The 4fσ level of ON¹⁴⁺ at R = 4 bohr

An electron in ℝ³ has H = −½Δ − 8/r_A − 7/r_B in atomic units, with A and B fixed 4 apart. In ξ = (r_A+r_B)/4 and η = (r_B−r_A)/4, 4fσ has axial angular momentum m = 0, no node in ξ and 3 nodes in η. We enclose the 4fσ eigenvalue E.

Bounds are rounded outwards (lower ones down, upper ones up). Gaps and percentages come from the printed numbers, unless stated otherwise.

At R = 0 the level is the 4f state of charge 15, at −225/32. 1sσ, 2pσ, 3dσ and 4fσ never cross, so at large R they end at −32 (n = 1 on A), −49/2 (n = 1 on B), −8 (n = 2 on A) and −49/8 (n = 2 on B), 4fσ with parabolic numbers n₁ = 0, n₂ = 1. The multipole series −49/8 − 8/R − 24/(7R²) − 48/(49R³) estimates −8.355, without proof.

With E = −(1/8)p², 2r_Ar_B(H−E) splits into
X = −∂(ξ²−1)∂ + p²(ξ²−1) − 60ξ on ξ > 1 and Y = −∂(1−η²)∂ + p²(1−η²) − 4η on |η| < 1.
Let α be X's lowest eigenvalue, and β Y's fourth. Both grow with p, and they cancel at the p of 4fσ. So any p and λ with α ≥ λ ≥ −β prove E ≥ −(1/8)p², and the reverse inequalities prove the reverse.

For a lower bound take p = 8.2 and λ = −46.55, and put ν = 60/2p = 150/41 and x = 16.4(ξ−1). Expand in Laguerre functions, f = e^(−x/2) Σ cₖLₖ(x). X is the diagonal 32.8(k+1/2) − ν(ν−1) − 60, plus D†D with D = x d/dx + x/2 − 109/41. D†D is a sum of squares that link neighbouring k. Dropping the squares that reach k ≥ 2 can only lower X + 46.55. It leaves a diagonal tail ≥ 58.8 and this form, exact in the proof and rounded here:
−6.776c₀² + 26.02c₁² + (2.659c₀ + c₁)².
Gaussian elimination, here and below on the exact form, gives the pivots 0.291 (c₀), 2.77 (c₁). Each negative one counts an eigenvalue under λ, and with no negative pivot, α ≥ −46.55.

On series Σ (2l+1)uₗPₗ(η) of Legendre polynomials, Y − 46.55 has the form Σ [(2l+1)(l²+l−50.55)uₗ² + 4(l+1)(uₗ−uₗ₊₁)² + 67.24(l+1)(l+2)(uₗ−uₗ₊₂)²/(2l+3)]. Dropping the squares that reach l ≥ 11 leaves a tail ≥ 81.45 and this symmetric 11×11 band matrix:
l | diagonal | to l+1 | to l+2 | pivot
0 | −1.723 | −4 | −44.83 | −1.72
1 | −52.96 | −8 | −80.69 | −43.7
2 | −42.65 | −12 | −115.3 | 1335
3 | −11.74 | −16 | −149.4 | 110
4 | 59.70 | −20 | −183.4 | 40.3
5 | 184.6 | −24 | −217.2 | −119
6 | 375.3 | −28 | −251.0 | 374
7 | 643.8 | −32 | −284.8 | 239
8 | 1002 | −36 | −318.5 | 361
9 | 1110 | −40 | – | 402
10 | 1607 | – | – | 1128
With 3 negative pivots, β ≥ 46.55 and E ≥ −(1/8)(8.2)² ≥ −8.41.

For an upper bound keep every square, but set the coefficients with k ≥ 2 or l ≥ 11 to zero, which can only raise α and β. At p = 8.15, λ = −46.5 and ν = 600/163, X + 46.5 gives
−7.069c₀² + 25.53c₁² + (2.681c₀ + c₁)² + (1.681c₁)²,
which is about −2.4 at (c₀, c₁) = (7, −1), so α < −46.5. Y − 46.5 gives Σ [(2l+1)(l²+l−50.5)uₗ² + 4(l+1)(uₗ−uₗ₊₁)² + 66.4225(l+1)(l+2)(uₗ−uₗ₊₂)²/(2l+3)]:
l | diagonal | to l+1 | to l+2 | pivot
0 | −2.218 | −4 | −44.28 | −2.22
1 | −53.79 | −8 | −79.71 | −46.6
2 | −44.35 | −12 | −113.9 | 950
3 | −14.19 | −16 | −147.6 | 103
4 | 56.52 | −20 | −181.2 | 32.8
5 | 180.7 | −24 | −214.6 | −164
6 | 370.6 | −28 | −248.0 | 293
7 | 638.4 | −32 | −281.3 | 130
8 | 996.1 | −36 | −314.6 | −293
9 | 1456 | −40 | – | 2893
10 | 2029 | – | – | 2105
With 4 negative pivots, β < 46.5 and E < −8.30.

Keeping N Laguerre and L Legendre terms, and tuning p, gives these bounds on E. The spreads are the distances between the two bounds on α, and on β, at the true p.
N | L | α spread | β spread | lower | upper | gap/(−E) | time
0 | 0 | – | – | −85.1 | none | – | 7 ms
2 | 5 | 0.02 | 21 | −17.4 | −6.9 | 125% | 7 ms
2 | 7 | 0.02 | 7 | −10.2 | −8.0 | 26% | 9 ms
2 | 9 | 0.02 | 0.9 | −8.59 | −8.34 | 3.0% | 8 ms
2 | 11 | 0.02 | 0.03 | −8.385 | −8.371 | 0.17% | 8 ms
3 | 13 | 1×10⁻⁵ | 0.0005 | −8.37218 | −8.37205 | 0.0016% | 9 ms
3 | 15 | 1×10⁻⁵ | 5×10⁻⁶ | −8.3720637 | −8.3720602 | 4.2×10⁻⁵% | 9 ms
4 | 17 | 1×10⁻⁹ | 2×10⁻⁸ | −8.3720605585 | −8.3720605529 | 6.7×10⁻⁸% | 8 ms
The first row, with no squares, solves 2p + 30/p − 900/p² = 52. With long cuts but one whole group of squares omitted, the bound is −72.3 without p²(1−η²) (764% too low), −10.2 without 4(1−η) (22% too low) and −9.73 without D†D (16% too low). The estimate −8.355 was 0.20% too high.

Uncertified, the eigenfunctions of X and Y for 4fσ have ⟨ξ⟩ = 1.073, ⟨ξ²⟩ = 1.157, ⟨η⟩ = −0.767 and ⟨η²⟩ = 0.617. So ⟨1/r_A⟩ = (1/2)(1.073 − 0.767)/(1.157 − 0.617) = 0.283, ⟨1/r_B⟩ = (1/2)(1.073 + 0.767)/(1.157 − 0.617) = 1.70. Their unrounded values give ⟨−½Δ⟩ = 5.81 and, by the virial theorem, dE/dR = 0.64.

Going through the united atom's n = 4 shell, cuts that reach a gap of 0.01% before rounding give:
level | ξ, η nodes | p | N | L | E
4sσ | 3, 0 | 5.0 | 6 | 8 | [−3.1438, −3.1434]
4pσ | 2, 1 | 5.8 | 5 | 9 | [−4.2491, −4.2489]
4pπ | 2, 0 | 5.1 | 5 | 8 | [−3.2742, −3.2738]
4dσ | 1, 2 | 6.5 | 4 | 11 | [−5.2864, −5.2860]
4dπ | 1, 1 | 6.0 | 4 | 9 | [−4.4397, −4.4394]
4dδ | 1, 0 | 5.3 | 4 | 8 | [−3.4487, −3.4484]
4fσ | 0, 3 | 8.2 | 3 | 13 | [−8.3722, −8.3720]
4fπ | 0, 2 | 6.7 | 3 | 11 | [−5.6096, −5.6094]
4fδ | 0, 1 | 6.1 | 3 | 8 | [−4.6993, −4.6987]
4fφ | 0, 0 | 5.4 | 3 | 8 | [−3.6871, −3.6868]
This proves 4fσ < 4fπ < 4dσ < 4fδ < 4dπ < 4pσ < 4fφ < 4dδ < 4pπ < 4sσ.